Ground state of 20 particles with the Yukawa repulsion exp(−r)/r on a prolate spheroid

20 identical classical particles lie on the spheroid ρ² + (z/3)² = 1 (ρ is the distance from the z axis). Each of the 190 pairs adds v = exp(−r)/r, with r the straight-line distance. Enclose the lowest energy E₀ over all configurations.

Bounds are rounded outwards (lower ones down, upper ones up). Gaps come from the printed bounds.

The tangent in r² at r = 4.35 gives v ≥ 0.010904 − 0.00041945r² (rounded outwards). All points lie in a ball of squared radius 9, so Σ_pairs r² ≤ 3600, and E₀ ≥ 0.5. A regular 20-gon at ρ = 1 has the distances 0.313, 0.618, 0.908, 1.176, 1.414, 1.618, 1.782, 1.902, 1.975, 2. Unrounded, they give v = 2.338, 0.8721, 0.4442, 0.2625, 0.1719, 0.1225, 0.09444, 0.07847, 0.07022, 0.06767, so E₀ ≤ 89.8.

The best of 600 numerical descents (point group C2h), with its particles grouped by place on the meridian, and with distances and energies from the unrounded positions:
particles | ρ | z | azimuths φ (°) | nearest r | Σv within
1 | 0.031 | 2.999 | 120 | 1.026 | 0
3 | 0.67 to 0.71 | 2.11 to 2.23 | 0 120 240 | 1.03 to 1.12 | 0.7733
3 | 0.91 to 0.92 | 1.19 to 1.22 | 44 196 300 | 1.23 to 1.3 | 0.4213
1 | 0.969 | 0.744 | 120 | 1.244 | 0
2 | 0.997 | 0.225 | 249 351 | 1.286 | 0.1374
2 | 0.997 | −0.225 | 69 171 | 1.286 | 0.1374
1 | 0.969 | −0.744 | 300 | 1.244 | 0
3 | 0.91 to 0.92 | −1.22 to −1.19 | 16 120 224 | 1.23 to 1.3 | 0.4213
3 | 0.67 to 0.71 | −2.23 to −2.11 | 60 180 300 | 1.03 to 1.12 | 0.7733
1 | 0.031 | −2.999 | 300 | 1.026 | 0
Pairs between rows add 13.6075. The total, verified and rounded up, gives E₀ ≤ 16.272.

Let K(x, x′) = Σ_m K_m(s, s′) cos m(φ − φ′), s being the place on the meridian. If each K_m is a positive semidefinite form in a few functions of s, then Σ_ij K, with i = j included, is a sum of squares. Subtracting it and sharing the one-body terms among the pairs gives E₀ ≥ 190 min [v − 2K(x, x′) + W(x) + W(x′)] with W = −K(x, x)/19. With functions adapted to the trial configuration above, a semidefinite program picks K at sampled positions, and the minimum is then bounded rigorously on small cells that cover all positions. Its dual, the relaxed optimum, is a pair distribution that no configuration need have. The table gives its (uncertified) particle count and mean z in zones cut midway between the rows above, omitting zones with under 0.01 and merging neighbours whose means nearly coincide. Gaps are relative to 20a|v′(a)| = 10.6, with a = 1.23 the median nearest distance.
functions for m = 0, 1, … | relaxed optimum | lower bound | gap | seconds
6 3 | 2.38 at 2.99, 2.37 at 1.86, 0.34 at 1.57, 4.93 at 0.67, 0.03 at 0.15, 4.9 at −0.69, 0.17 at −1.47, 2.53 at −1.87, 2.35 at −2.99 | 11.81 | 42% | 6.0
8 5 3 | 1.74 at 2.96, 0.93 at 2.15, 3.86 at 1.57, 3.49 at 0.43, 3.48 at −0.44, 3.88 at −1.57, 0.86 at −2.17, 1.76 at −2.96 | 14.81 | 14% | 6.5
11 8 6 3 1 | 1.19 at 2.98, 3.39 at 2.05, 1.28 at 1.25, 2.56 at 0.76, 1.68 at 0.26, 1.48 at −0.29, 2.58 at −0.76, 1.27 at −1.25, 3.38 at −2.05, 1.19 at −2.98 | 16.078 | 1.8% | 8.4
13 12 10 8 6 3 1 | 1.02 at 3, 3.04 at 2.17, 3.13 at 1.18, 0.77 at 0.72, 2.16 at 0.19, 1.92 at −0.21, 0.81 at −0.73, 3.1 at −1.18, 3.04 at −2.17, 1.01 at −3 | 16.203 | 0.65% | 20
13 12 12 12 11 8 6 3 | 1.02 at 3, 3.09 at 2.16, 2.93 at 1.19, 0.95 at 0.72, 2.13 at 0.2, 1.89 at −0.23, 0.96 at −0.72, 2.94 at −1.19, 3.08 at −2.16, 1.01 at −3 | 16.210 | 0.58% | 30

Of the best kernel's gap of 0.062 (with shares from unrounded values), 15% is the trial's Σ_ij K, led by m = 1 (7%). Passing from sampled positions to whole cells loses 49%, and the rest is pairs above the minimum.

The number n of particles with |z| < 3 cos(5π/16) ≈ 1.667 is 12 in the trial and 11.8 in the best kernel's relaxed optimum. Once n is fixed, pairs with two, one or no particles there can have separate minima. For n = 12 a new kernel gives 66 × 0.085334 + 96 × 0.085334 + 28 × 0.085338 ≥ 16.213. One more kernel is made for n = 0 to 11 together and one for n = 13 to 20 together (83 s in all), and each n takes the best bound from any kernel, the earlier ones included:
n | E, at least
0 to 6 | 16.279
7 | 16.265
8 | 16.252
9 | 16.240
10 | 16.228
11 | 16.216
12 | 16.213
13 | 16.214
14 | 16.231
15 | 16.248
16 | 16.263
17 to 20 | 16.278
Bounds above 16.272 rule out all but n = 7 to 16 for a ground state. In all, 16.213 ≤ E₀ ≤ 16.272, a gap of 0.56% against the tangent's 149%.